Diamagnetism and the Landau bound combined

(a) A particle in the plane has H = Π² + V, where Π = p − A and ħ = 2m = 1. The field curl A is B = 3r² + 1, and V = 2r⁶. Enclose its lowest energy E₀ over all angular momenta.
(b) As in (a), with B = 3r² + 4.
(c) As in (a), with B = 3r² + 6.

Bounds are rounded outwards (lower ones down, upper ones up). Gaps and percentages come from the rounded numbers as printed.

(a) As [Π₁, Π₂] = iB, Π² − B is a square. By the diamagnetic inequality also Π² ≥ div W − W² for any radial field W, with div W = W′ + W/r. Mixing them in shares θ and 1 − θ gives H ≥ U = V + θB + (1 − θ)(div W − W²).

θ = 1 has U = 2r⁶ + 3r² + 1, and so E₀ ≥ 1.

θ = 0 with W = 3r³/4 + 3r/2 has
  U = 2r⁶ + (−9r⁶/16 − 9r⁴/4 + 3r²/4 + 3) = 23r⁶/16 − 9r⁴/4 + 3r²/4 + 3
  U − 17/6 = 23r⁶/16 − 9r⁴/4 + 3r²/4 + 1/6 = (23/16)r²(r² − 4/5)² + (1/20)(r² − 17/10)² + 133/6000 ≥ 0
so E₀ ≥ 17/6 > 2.833.

θ = 1/4 with W = r³ + 7r/4 has
  U = 2r⁶ + (1/4)(3r² + 1) + (3/4)(−r⁶ − 7r⁴/2 + 15r²/16 + 7/2) = 5r⁶/4 − 21r⁴/8 + 93r²/64 + 23/8
  U − 23/8 = 5r⁶/4 − 21r⁴/8 + 93r²/64 = (5/4)r²(r² − 21/20)² + 3r²/40 ≥ 0
so E₀ ≥ 23/8 = 2.875.

Upper bound. Take A azimuthal, of size 3r³/4 + r/2. Radial states see the potential 41r⁶/16 + 3r⁴/4 + r²/4. Take ψ = (1 + 4r²/3)φ with φ = e^(−2r²), so that ψ′/φ = −16r³/3 − 4r/3. Averaging over the normalized φ², ⟨rⁿ⁺²⟩/⟨rⁿ⟩ = (n + 2)/8, so ⟨r²⟩ = 1/4, ⟨r⁴⟩ = 1/8, ⟨r⁶⟩ = 3/32, ⟨r⁸⟩ = 3/32 and ⟨r¹⁰⟩ = 15/128. Then
  norm = ⟨16r⁴/9 + 8r²/3 + 1⟩ = 2/9 + 2/3 + 1 = 17/9
  kinetic = ⟨256r⁶/9 + 128r⁴/9 + 16r²/9⟩ = 8/3 + 16/9 + 4/9 = 44/9
  potential = ⟨41r¹⁰/9 + 49r⁸/6 + 721r⁶/144 + 17r⁴/12 + r²/4⟩ = 205/384 + 49/64 + 721/1536 + 17/96 + 1/16 = 3085/1536
and E₀ ≤ (44/9 + 3085/1536)/(17/9) = 31783/8704 < 3.652.

So 2.875 ≤ E₀ ≤ 3.652, a gap of 25% of ⟨Π²⟩ (3.08). Numerically (uncertified) E₀ ≈ 3.6274. On the same scale the lower bounds 1.000, 2.833 and 2.875 miss it by 85%, 26% and 24%, and the upper by 0.80%.

(b) θ = 1 has U = 2r⁶ + 3r² + 4, and so E₀ ≥ 4.

θ = 0 with W = 3r³/4 + 3r/2 has
  U = 2r⁶ + (−9r⁶/16 − 9r⁴/4 + 3r²/4 + 3) = 23r⁶/16 − 9r⁴/4 + 3r²/4 + 3
  U − 14/5 = 23r⁶/16 − 9r⁴/4 + 3r²/4 + 1/5 = (23/16)r²(r² − 1)² + (5/8)(r² − 11/20)² + 7/640 ≥ 0
so E₀ ≥ 14/5 = 2.8.

θ = 3/4 with W = 4r³/3 + 10r/3 has
  U = 2r⁶ + (3/4)(3r² + 4) + (1/4)(−16r⁶/9 − 80r⁴/9 − 52r²/9 + 20/3) = 14r⁶/9 − 20r⁴/9 + 29r²/36 + 14/3
  U − 14/3 = 14r⁶/9 − 20r⁴/9 + 29r²/36 = (14/9)r²(r² − 5/7)² + r²/84 ≥ 0
so E₀ ≥ 14/3 > 4.666.

Upper bound. Take A azimuthal, of size 3r³/4 + 2r. Radial states see the potential 41r⁶/16 + 3r⁴ + 4r². The state ψ = e^(−ar²/2) has ⟨rⁿ⁺²⟩/⟨rⁿ⟩ = (n + 2)/(2a), and kinetic energy a. So ⟨H⟩ = a + 123/(8a³) + 6/a² + 4/a, which has a minimum near a = 3.40, and a = 7/2 gives E₀ ≤ 7/2 + 123/343 + 24/49 + 8/7 = 3767/686 < 5.492.

So 4.666 ≤ E₀ ≤ 5.492, a gap of 16% of ⟨Π²⟩ (5.14). Numerically (uncertified) E₀ ≈ 5.4175. On the same scale the lower bounds 4.000, 2.800 and 4.666 miss it by 28%, 51% and 15%, and the upper by 1.4%.

(c) θ = 1 has U = 2r⁶ + 3r² + 6, and so E₀ ≥ 6.

θ = 0 with W = r³/2 + 3r/2 has
  U = 2r⁶ + (−r⁶/4 − 3r⁴/2 − r²/4 + 3) = 7r⁶/4 − 3r⁴/2 − r²/4 + 3
  U − 21/8 = 7r⁶/4 − 3r⁴/2 − r²/4 + 3/8 = (r² − 2/3)²(7r²/4 + 5/6) + r²/12 + 1/216 ≥ 0
so E₀ ≥ 21/8 = 2.625.

θ = 9/10 with W = r³ + 11r/2 has
  U = 2r⁶ + (9/10)(3r² + 6) + (1/10)(−r⁶ − 11r⁴ − 105r²/4 + 11) = 19r⁶/10 − 11r⁴/10 + 3r²/40 + 13/2
  U − 129/20 = 19r⁶/10 − 11r⁴/10 + 3r²/40 + 1/20 = (19/10)r²(r² − 1/2)² + (4/5)(r² − 1/4)² ≥ 0
so E₀ ≥ 129/20 = 6.45.

Upper bound. Take A azimuthal, of size 3r³/4 + 3r. Radial states see the potential 41r⁶/16 + 9r⁴/2 + 9r². The state ψ = e^(−ar²/2) has ⟨rⁿ⁺²⟩/⟨rⁿ⟩ = (n + 2)/(2a), and kinetic energy a. So ⟨H⟩ = a + 123/(8a³) + 9/a² + 9/a, which has a minimum near a = 4.04, and a = 4 gives E₀ ≤ 4 + 123/512 + 9/16 + 9/4 = 3611/512 < 7.053.

So 6.450 ≤ E₀ ≤ 7.053, a gap of 8.8% of ⟨Π²⟩ (6.85). Numerically (uncertified) E₀ ≈ 7.0166. On the same scale the lower bounds 6.000, 2.625 and 6.450 miss it by 15%, 64% and 8.3%, and the upper by 0.53%.